Is there a gap in a qubit chain with the moves 0110 ↔ 1010 and 1011 ↔ 1110?

Each site of an infinite chain has the states |0⟩, |1⟩, and H = Σhᵢ, where hᵢ acts on 4 consecutive sites as P₁ + P₂ + 2P₃, with orthogonal projectors on
P₁: 3|0110⟩ − 2|1010⟩
P₂: |1011⟩ − 2|1110⟩
P₃: the span of |0010⟩, |0111⟩, |1001⟩
Bound Δ, the infimum of the positive spectrum over all finite defects and domain walls between zero-energy states.

All bounds are rounded outwards (lower ones down, upper ones up). The percentage width comes from the printed bounds, as does the percentage after “at least”, which is rounded down.

The moves conserve the count N(1). Up to period 3, the repeating patterns on which no term acts are 0 and 1.

Upper bounds. H maps a finite defect in such patterns only to other shapes and positions of it, and any positive level among these is at least Δ (z is the Bloch phase per step, tried at ±1). A search of hundreds of defects for low levels gave these examples:
- …111 0 111… only hops, in steps of 2. On it 5H = 15 − 2z − 2z⁻¹. At z = 1 this is 11/5.
- …000 111… cannot move. On it H = 2.
- …000 11 000… and …000 101 000… form a closed class, which stays in place. On it 13H = [[9,−6], [−6,30]]. Here the lowest level is (39 − 3√65)/26 ≤ 0.5698.
- …111 000… reaches more than 1000 shapes. Keeping 3, 10, 40, 200, 1000 of them, always adding the narrowest neighbour (widths up to 3, 5, 8, 10, 12), and minimizing ⟨H²⟩/⟨H⟩, which ignores zero modes, gives Δ ≤ 0.656, 0.5605, 0.55621, 0.55615, 0.55615.

On 5 sites, h₁+h₂ splits the strings on which it acts into connected classes:
00010 (and 7 more with this spectrum): 2
00110 01010 (and 3 more with this spectrum): [[9,−6], [−6,4]]/13, eigenvalues 0, 1
01011 01110: [[1,−2], [−2,14]]/5, characteristic polynomial 5x² − 15x + 2, eigenvalues (15 − √185)/10, (15 + √185)/10
10010: 4
10110 11010 11100: [[58,−30,−26], [−30,20,0], [−26,0,52]]/65, characteristic polynomial x(65x² − 130x + 56), eigenvalues 0, (65 − 3√65)/65, (65 + 3√65)/65
10111 11101: [[11,−2], [−2,4]]/5, characteristic polynomial 5x² − 15x + 8, eigenvalues (15 − √65)/10, (15 + √65)/10

On 7 sites, h₁+h₂+h₃+h₄ has these lowest classes:
0010110 0011010 0011100 0100110 0101010: [[188,−30,−26,0,0], [−30,65,0,0,−30], [−26,0,182,0,0], [0,0,0,175,−30], [0,−30,0,−30,40]]/65, eigenvalues 0.223, 1.17, 2.50, 2.80, …
the 16 strings connected to 0011011: eigenvalues 0.142, 0.211, 0.294, 0.695, …
0101100 0110100 0111000 1001100 1010100: [[58,−30,−26,0,0], [−30,65,0,0,−30], [−26,0,182,0,0], [0,0,0,175,−30], [0,−30,0,−30,40]]/65, eigenvalues 0.143, 0.681, 1.50, 2.80, …
0101101 0110101 0111001 1001101 1010101: [[58,−30,−26,0,0], [−30,65,0,0,−30], [−26,0,312,0,0], [0,0,0,175,−30], [0,−30,0,−30,40]]/65, eigenvalues 0.147, 0.701, 1.51, 2.80, …
1011011 1011110 1101011 1101110 1110011 1110110 1111010 1111100: [[71,−26,−30,0,−26,0,0,0], [−26,195,0,0,0,−26,0,0], [−30,0,33,−26,0,0,0,0], [0,0,−26,195,0,0,−26,0], [−26,0,0,0,182,0,0,0], [0,−26,0,0,0,110,−30,−26], [0,0,0,−26,0,−30,72,0], [0,0,0,0,0,−26,0,52]]/65, eigenvalues 0.176, 0.555, 0.927, 1.18, …
1101111 1111011 1111110: [[11,−2,0], [−2,5,−2], [0,−2,4]]/5, characteristic polynomial 25x³ − 100x² + 111x − 32, eigenvalues 0.451, 1.22, 2.33

A short certificate, checked exactly, is M = 0.1{h₁,h₂} + 0.25{h₂,h₃} + 0.35{h₃,h₄} + 0.2{h₄,h₅} + 0.1{h₅,h₆} + 0.1{h₁,h₃} + 0.15{h₂,h₄} + 0.37{h₃,h₅} + 0.38{h₄,h₆} + 0.2{h₁,h₄} + 0.25{h₂,h₅} + 0.55{h₃,h₆} + 0.5{h₁,h₅} + 0.5{h₂,h₆} + {h₁,h₆} + ΣᵢΣ_P aᵢ(P) g(P) Pᵢ ≥ 0, where h = Σg(P) P:
projector | g | a₁, a₂, a₃, a₄, a₅, a₆ | g − Σa
P₁ | 1 | 0.02, 0.03, 0.15, 0.17, 0.15, 0.23 | 0.25
P₂ | 1 | 0.06, 0.1, 0.1, 0.25, 0.1, 0.14 | 0.25
P₃ | 2 | 0.2, 0.33, 0.7, 0.45, 0.01, 0.06 | 0.25
The anticommutators have total weight 1 at each distance up to 5, as in H², and farther terms commute and have products ≥ 0. So the translates of M add up to at most H² − 0.25H, and Δ ≥ 0.25.

Lower bounds. Let εₘ be the least nonzero level of m consecutive terms with open ends. Terms more than 3 apart commute, so their products are ≥ 0, and ‖h‖ ≤ 2. Squaring the block and adding its translates, as Knabe did, then gives Δ ≥ (mεₘ − 3² × 2)/(m − 3), which no length below makes positive. More flexibly, a semidefinite program makes Σᵢⱼhᵢhⱼ/(m − |i − j|) − γΣhᵢ/m + Y⊗1 − 1⊗Y ≥ 0 on the block, where Y acts on the excited states of m − 1 terms, within each class of strings that they connect. Over all translates Y cancels and only distant products are missing, so H² ≥ γH and Δ ≥ γ.
m | largest matrix | εₘ ≥ | in the class of | unknowns in Y | γ | seconds
4 | 16 | 0.1419 | 0011011 | 92 | fails (≈ −0.053) | 0.08
5 | 30 | 0.1430 | 01011000 | 333 | 0.360 | 0.5
6 | 59 | 0.1430 | 010110000 | 1281 | 0.5551 | 2
7 | 117 | 0.1430 | 0101100000 | 5152 | 0.55602 | 29
8 | 253 | 0.1430 | 01011000000 | – | not run | 0.3

What mattered at m = 6. Each version of that inequality is limited by a worst block state (uncertified), whose products at distance 0, 1, … add up to about the best γ, in units of its energy. With Y = 0 it has 13, 24, <1, 63, ≈0, ≈0% of its energy on successive terms, whereas Y forces equal shares.
version | % of its energy in the leading parts of h | products by distance | γ
Y = 0 | P₁: 63, P₃: 36, the rest: 1 | 1.363, −0.041, −1.065, −0.752, ≈0, ≈0 | none
no products beyond distance 3 | P₁: 49, P₂: 31, P₃: 20 | 1.200, 0.060, −0.794, −0.314 | 0.152
full | P₂: 93, P₁: 4, P₃: 3 | 1.028, −0.232, −0.421, 0.171, 0.004, 0.006 | 0.5551

So 0.55602 ≤ Δ ≤ 0.55615, a width of 0.023% of the upper bound. The level ε₈ ≤ 0.1431, with 34, 11, 55, ≈0, ≈0, ≈0, ≈0, ≈0% of its energy on successive terms (averaged over its degenerate states), lies at least 74% below Δ: the ends put it inside the bulk gap.